Testing a trial state with one node for a quartic-plus-sextic potential on the line

(a) A particle on the line has H = −d²/dx² + V with V = x⁶/2 + x⁴ (ħ²/2m = 1). E₀ < E₁ < … are its levels among odd states. Writing ψ = xf(|x|) makes f a radial function in 3 dimensions, with ∇²f = f″ + 2f′/x and weight x². Below, x stands for |x|. The state f = (x² − 1)φ with φ = e^(−x²) has as many nodes as the eigenfunction of E₁, and mean energy C. Prove or refute the claim E₁ ≤ C.
(b) As in (a), with V = 4x⁶ + x⁴, f = (x² − 2/3)φ and φ = e^(−3x²/2).

Bounds are rounded outwards (lower ones down, upper ones up), and C is rounded towards E₁. Gaps and percentages come from the rounded numbers as printed.

(a) The variational principle covers the trial state only if it is orthogonal to the exact lowest state. Here f′/φ = 4x − 2x³. Averaging over the normalized φ², ⟨xⁿ⁺²⟩/⟨xⁿ⟩ = (n + 3)/4, so ⟨x²⟩ = 3/4, ⟨x⁴⟩ = 15/16, ⟨x⁶⟩ = 105/64 and ⟨x¹⁰⟩ = 10395/1024. Then
  norm = ⟨x⁴ − 2x² + 1⟩ = 15/16 − 3/2 + 1 = 7/16
  kinetic = ⟨4x⁶ − 16x⁴ + 16x²⟩ = 105/16 − 15 + 12 = 57/16
  potential = ⟨x¹⁰/2 − 3x⁶/2 + x⁴⟩ = 10395/2048 − 315/128 + 15/16 = 7275/2048
so C = (57/16 + 7275/2048)/(7/16) = 14571/896 > 16.26.

Let ξ = P exp(−∫W dx) have one node in x > 0. States that vanish at ξ's node form a subspace of codimension one, on which Barta's argument works on each side, so E₁ ≥ inf U with U = Hξ/ξ = V + div W − W² + (2WP′ − ∇²P)/P and div W = W′ + 2W/x. W is chosen to cancel the pole, and primes mean d/dx. Take P = x² − 2/3 and W = x³/2 + 23x/12. Then
  2WP′ − ∇²P = 2x⁴ + 23x²/3 − 6 = (2x² + 9)(x² − 2/3)
  V + div W − W² = x⁶/4 − 11x⁴/12 − 169x²/144 + 23/4
  U = x⁶/4 − 11x⁴/12 + 119x²/144 + 59/4
  U − 33889/2304 = x⁶/4 − 11x⁴/12 + 119x²/144 + 95/2304 = (x² − 15/8)²(x²/4 + 61/5760) + (59/5760)(x² − 5/8)² ≥ 0
so E₁ ≥ 33889/2304 > 14.70.

A second Ritz value is always an upper bound. Take φ = e^(−3x²/2) and the orthogonal χ = (x² − 1/2)φ. Matrix elements are taken as (g, Hh) = ∫(g′h′ + Vgh). Averaging over the normalized φ², ⟨xⁿ⁺²⟩/⟨xⁿ⟩ = (n + 3)/6, so ⟨x²⟩ = 1/2, ⟨x⁴⟩ = 5/12, ⟨x⁶⟩ = 35/72, ⟨x⁸⟩ = 35/48 and ⟨x¹⁰⟩ = 385/288. Then
  (φ, Hφ) = ⟨x⁶/2 + x⁴ + 9x²⟩ = 35/144 + 5/12 + 9/2 = 743/144
  (φ, Hχ) = ⟨x⁸/2 + 3x⁶/4 + 17x⁴/2 − 21x²/2⟩ = 35/96 + 35/96 + 85/24 − 21/4 = −47/48
  (χ, Hχ) = ⟨x¹⁰/2 + x⁸/2 + 65x⁶/8 − 83x⁴/4 + 49x²/4⟩ = 385/576 + 35/96 + 2275/576 − 415/48 + 49/8 = 709/288
  ‖χ‖² = ⟨x⁴ − x² + 1/4⟩ = 5/12 − 1/2 + 1/4 = 1/6
The Ritz values solve (E − 743/144)(E − 709/48) = 2209/384, so E₀ ≤ 1435/144 − √((173/36)² + 2209/384) < 4.60 and E₁ ≤ 1435/144 + √((173/36)² + 2209/384) < 15.34. That is less than C, so the claim is true here.

So 14.70 ≤ E₁ ≤ 15.34, a gap of 6.2% of the spacing E₁ − E₀ (10.3). Numerically (uncertified) E₁ ≈ 14.881. On the same scale the lower bound misses it by 1.8%, and the upper by 4.5%.

(b) Here f′/φ = 4x − 3x³. Averaging over the normalized φ², ⟨xⁿ⁺²⟩/⟨xⁿ⟩ = (n + 3)/6, so ⟨x²⟩ = 1/2, ⟨x⁴⟩ = 5/12, ⟨x⁶⟩ = 35/72, ⟨x⁸⟩ = 35/48 and ⟨x¹⁰⟩ = 385/288. Then
  norm = ⟨x⁴ − 4x²/3 + 4/9⟩ = 5/12 − 2/3 + 4/9 = 7/36
  kinetic = ⟨9x⁶ − 24x⁴ + 16x²⟩ = 35/8 − 10 + 8 = 19/8
  potential = ⟨4x¹⁰ − 13x⁸/3 + 4x⁶/9 + 4x⁴/9⟩ = 385/72 − 455/144 + 35/162 + 5/27 = 3355/1296
so C = (19/8 + 3355/1296)/(7/36) = 919/36 > 25.52.

Take P = x² − 9/20 and W = 5x³/4 + 133x/48. Then
  2WP′ − ∇²P = 5x⁴ + 133x²/12 − 6 = (5x² + 40/3)(x² − 9/20)
  V + div W − W² = 39x⁶/16 − 569x⁴/96 − 3289x²/2304 + 133/16
  U = 39x⁶/16 − 569x⁴/96 + 8231x²/2304 + 1039/48
  U − 18607/864 = (x² − 5/4)²(39x²/16 + 7/120) + (13/120)(x² − 5/12)² ≥ 0
so E₁ ≥ 18607/864 > 21.53.

Take φ = e^(−9x²/4) and the orthogonal χ = (x² − 1/3)φ. Averaging over the normalized φ², ⟨xⁿ⁺²⟩/⟨xⁿ⟩ = (n + 3)/9, so ⟨x²⟩ = 1/3, ⟨x⁴⟩ = 5/27, ⟨x⁶⟩ = 35/243, ⟨x⁸⟩ = 35/243 and ⟨x¹⁰⟩ = 385/2187. Then
  (φ, Hφ) = ⟨4x⁶ + x⁴ + 81x²/4⟩ = 140/243 + 5/27 + 27/4 = 7301/972
  (φ, Hχ) = ⟨4x⁸ − x⁶/3 + 239x⁴/12 − 63x²/4⟩ = 140/243 − 35/729 + 1195/324 − 21/4 = −1507/1458
  (χ, Hχ) = ⟨4x¹⁰ − 5x⁸/3 + 721x⁶/36 − 565x⁴/18 + 49x²/4⟩ = 1540/2187 − 175/729 + 25235/8748 − 2825/486 + 49/12 = 787/486
  ‖χ‖² = ⟨x⁴ − 2x²/3 + 1/9⟩ = 5/27 − 2/9 + 1/9 = 2/27
The Ritz values solve (E − 7301/972)(E − 787/36) = 2271049/157464, so E₀ ≤ 14275/972 − √((3487/486)² + 2271049/157464) < 6.57 and E₁ ≤ 14275/972 + √((3487/486)² + 2271049/157464) < 22.81. That is less than C, so the claim is true here.

So 21.53 ≤ E₁ ≤ 22.81, a gap of 8.3% of the spacing E₁ − E₀ (15.5). Numerically (uncertified) E₁ ≈ 22.024. On the same scale the lower bound misses it by 3.2%, and the upper by 5.1%.